Barta and Temple with polynomials for a quadratic-plus-quartic potential in a disc

(a) A particle in the unit disc, with ψ = 0 on the boundary, has H = −∇² + V with V = 2r² − 8r⁴ (ħ²/2m = 1). E₀ is its lowest energy. Enclose E₀.
(b) As in (a), with V = 2r² − 12r⁴.
(c) As in (a), with V = 2r² − 20r⁴.

Bounds are rounded outwards (lower ones down, upper ones up), the second level without V is rounded down, and energy variances are rounded up. Gaps and percentages come from the rounded numbers as printed.

(a) The ground state has no node, so work among radial states. Here ∇²ψ = ψ″ + ψ′/r, with weight r.

If ψ > 0 inside, Barta's inequality gives E₀ ≥ inf U, where U = Hψ/ψ.

For ψ = (1 − r²)(1 − 3r²/10) = 1 − 13r²/10 + 3r⁴/10, Hψ = 26/5 − 14r²/5 − 53r⁴/5 + 11r⁶ − 12r⁸/5, and
  (1 − r)(1 + r)(10 − 3r²)(U − 26/5) = 198r²/5 − 608r⁴/5 + 110r⁶ − 24r⁸ = r²(r² − 2/3)²(1378/35 − 24r²) + (1352/35)r²(r² − 59/78)² ≥ 0
so E₀ ≥ 26/5 = 5.2.

For ψ = (1 − r²)(1 − r²/3 + r⁴/12) = 1 − 4r²/3 + 5r⁴/12 − r⁶/12, Hψ = 16/3 − 14r²/3 − 23r⁴/3 + 23r⁶/2 − 7r⁸/2 + 2r¹⁰/3, and
  (1 − r)(1 + r)(12 − 4r² + r⁴)(U − 16/3) = 88r²/3 − 356r⁴/3 + 430r⁶/3 − 42r⁸ + 8r¹⁰ = r²(r² − 1/2)²[8(r² − 17/8)² + 1661/24] + 2r²(r² − 29/24)² + 23r²/288 ≥ 0
so E₀ ≥ 16/3 > 5.3333.

Without V the second level of this sector is j² > 30, with j the second zero of the Bessel function of order 0. As
  V + 6 = 6 + 2r² − 8r⁴ = (1 − r²)(6 + 8r²) ≥ 0
H's second level is E₁ ≥ 30 − 6 = 24 = ρ. If E₁ ≥ ρ, then (H − E₀)(H − ρ) ≥ 0, so a state of mean energy η < ρ and variance σ² gives Temple's bounds η − σ²/(ρ − η) ≤ E₀ ≤ η.

For ψ = 1 − 4r²/3 + r⁴/3, (H − 6)ψ = −2/3 + 14r²/3 − 38r⁴/3 + 34r⁶/3 − 8r⁸/3. Averaging over the normalized measure, ⟨rⁿ⟩ = 2/(n + 2). Then
  ‖ψ‖² = ⟨1 − 8r²/3 + 22r⁴/9 − 8r⁶/9 + r⁸/9⟩ = 1 − 4/3 + 22/27 − 2/9 + 1/45 = 38/135
  (ψ, (H − 6)ψ) = ⟨−2/3 + 50r²/9 − 172r⁴/9 + 268r⁶/9 − 22r⁸ + 22r¹⁰/3 − 8r¹²/9⟩ = −2/3 + 25/9 − 172/27 + 67/9 − 22/5 + 11/9 − 8/63 = −113/945
  ‖(H − 6)ψ‖² = ⟨4/9 − 56r²/9 + 116r⁴/3 − 400r⁶/3 + 2428r⁸/9 − 312r¹⁰ + 196r¹² − 544r¹⁴/9 + 64r¹⁶/9⟩ = 4/9 − 28/9 + 116/9 − 100/3 + 2428/45 − 52 + 28 − 68/9 + 64/81 = 32/405
so η = 6 + (−113/945)/(38/135) = 1483/266 and σ² = (32/405)/(38/135) − (113/266)² < 0.101. Thus E₀ ≥ 1483/266 − 0.101/(24 − 1483/266) > 5.5697.

So 5.5697 ≤ E₀ ≤ 5.5752, a gap of 0.095% of the kinetic energy (5.79). Numerically (uncertified) E₀ ≈ 5.57372. On the same scale the lower bounds 5.2000, 5.3333 and 5.5697 miss it by 6.5%, 4.2% and 0.069%, and the upper by 0.026%.

(b) For ψ = (1 − r²)(1 − r²/5) = 1 − 6r²/5 + r⁴/5, Hψ = 24/5 − 6r²/5 − 72r⁴/5 + 74r⁶/5 − 12r⁸/5, and
  (1 − r)(1 + r)(5 − r²)(U − 24/5) = 114r²/5 − 384r⁴/5 + 74r⁶ − 12r⁸ = r²(r² − 2/3)²(42 − 12r²) + 16r²(r² − 29/60)² + 89r²/225 ≥ 0
so E₀ ≥ 24/5 = 4.8.

For ψ = (1 − r²)(1 − r²/4 + r⁴/12) = 1 − 5r²/4 + r⁴/3 − r⁶/12, Hψ = 5 − 10r²/3 − 23r⁴/2 + 47r⁶/3 − 25r⁸/6 + r¹⁰, and
  (1 − r)(1 + r)(12 − 3r² + r⁴)(U − 29/6) = 2 + 65r²/2 − 472r⁴/3 + 1157r⁶/6 − 50r⁸ + 12r¹⁰ = r²(r² − 1/2)²[12(r² − 19/12)² + 487/4] + 4(r² − 2/3)² + (2/9 − r²/8) ≥ 0
so E₀ ≥ 29/6 > 4.83333.

As
  V + 10 = 10 + 2r² − 12r⁴ = (1 − r²)(10 + 12r²) ≥ 0
H's second level is E₁ ≥ 30 − 10 = 20 = ρ.

For ψ = 1 − 5r²/4 + r⁴/4, (H − 5)ψ = 17r²/4 − 63r⁴/4 + 31r⁶/2 − 3r⁸. Averaging over the normalized measure, ⟨rⁿ⟩ = 2/(n + 2). Then
  ‖ψ‖² = ⟨1 − 5r²/2 + 33r⁴/16 − 5r⁶/8 + r⁸/16⟩ = 1 − 5/4 + 11/16 − 5/32 + 1/80 = 47/160
  (ψ, (H − 5)ψ) = ⟨17r²/4 − 337r⁴/16 + 145r⁶/4 − 421r⁸/16 + 61r¹⁰/8 − 3r¹²/4⟩ = 17/8 − 337/48 + 145/16 − 421/80 + 61/48 − 3/28 = 19/280
  ‖(H − 5)ψ‖² = ⟨289r⁴/16 − 1071r⁶/8 + 6077r⁸/16 − 2055r¹⁰/4 + 1339r¹²/4 − 93r¹⁴ + 9r¹⁶⟩ = 289/48 − 1071/32 + 6077/80 − 685/8 + 1339/28 − 93/8 + 1 = 289/3360
so η = 5 + (19/280)/(47/160) = 1721/329 and σ² = (289/3360)/(47/160) − (76/329)² < 0.24. Thus E₀ ≥ 1721/329 − 0.24/(20 − 1721/329) > 5.21475.

So 5.21475 ≤ E₀ ≤ 5.23101, a gap of 0.28% of the kinetic energy (5.82). Numerically (uncertified) E₀ ≈ 5.230147. On the same scale the lower bounds 4.80000, 4.83333 and 5.21475 miss it by 7.4%, 6.8% and 0.26%, and the upper by 0.015%.

(c) For ψ = (1 − r²)(1 + r²/50) = 1 − 49r²/50 − r⁴/50, Hψ = 98/25 + 58r²/25 − 549r⁴/25 + 489r⁶/25 + 2r⁸/5, and
  (1 − r)(1 + r)(50 + r²)(U − 47/12) = 1/6 + 3695r²/12 − 13129r⁴/12 + 978r⁶ + 20r⁸ = r²(r² − 1/2)²(486 + 20r²) + 512r²(r² − 3/5)² + 629r²/300 + 79r⁴/60 + 1/6 ≥ 0
so E₀ ≥ 47/12 > 3.9166.

As
  V + 18 = 18 + 2r² − 20r⁴ = (1 − r²)(18 + 20r²) ≥ 0
H's second level is E₁ ≥ 30 − 18 = 12 = ρ.

For ψ = 1 − 11r²/12 − r⁴/4 + r⁶/6, (H − 4)ψ = −1/3 + 29r²/3 − 161r⁴/6 + 103r⁶/6 + 16r⁸/3 − 10r¹⁰/3. Averaging over the normalized measure, ⟨rⁿ⟩ = 2/(n + 2). Then
  ‖ψ‖² = ⟨1 − 11r²/6 + 49r⁴/144 + 19r⁶/24 − 35r⁸/144 − r¹⁰/12 + r¹²/36⟩ = 1 − 11/12 + 49/432 + 19/96 − 7/144 − 1/72 + 1/252 = 2033/6048
  (ψ, (H − 4)ψ) = ⟨−1/3 + 359r²/36 − 641r⁴/18 + 943r⁶/24 − 25r⁸/12 − 1223r¹⁰/72 + 55r¹²/12 + 31r¹⁴/18 − 5r¹⁶/9⟩ = −1/3 + 359/72 − 641/54 + 943/96 − 5/12 − 1223/432 + 55/84 + 31/144 − 5/81 = 3011/18144
  ‖(H − 4)ψ‖² = ⟨1/9 − 58r²/9 + 334r⁴/3 − 4772r⁶/9 + 37741r⁸/36 − 14687r¹⁰/18 − 2015r¹²/36 + 362r¹⁴ − 86r¹⁶ − 320r¹⁸/9 + 100r²⁰/9⟩ = 1/9 − 29/9 + 334/9 − 1193/9 + 37741/180 − 14687/108 − 2015/252 + 181/4 − 86/9 − 32/9 + 100/99 = 2899/10395
so η = 4 + (3011/18144)/(2033/6048) = 27407/6099 and σ² = (2899/10395)/(2033/6048) − (3011/6099)² < 0.586. Thus E₀ ≥ 27407/6099 − 0.586/(12 − 27407/6099) > 4.4156.

So 4.4156 ≤ E₀ ≤ 4.4937, a gap of 1.3% of the kinetic energy (5.94). Numerically (uncertified) E₀ ≈ 4.49088. On the same scale the lower bounds 3.9166 and 4.4156 miss it by 9.7% and 1.3%, and the upper by 0.047%.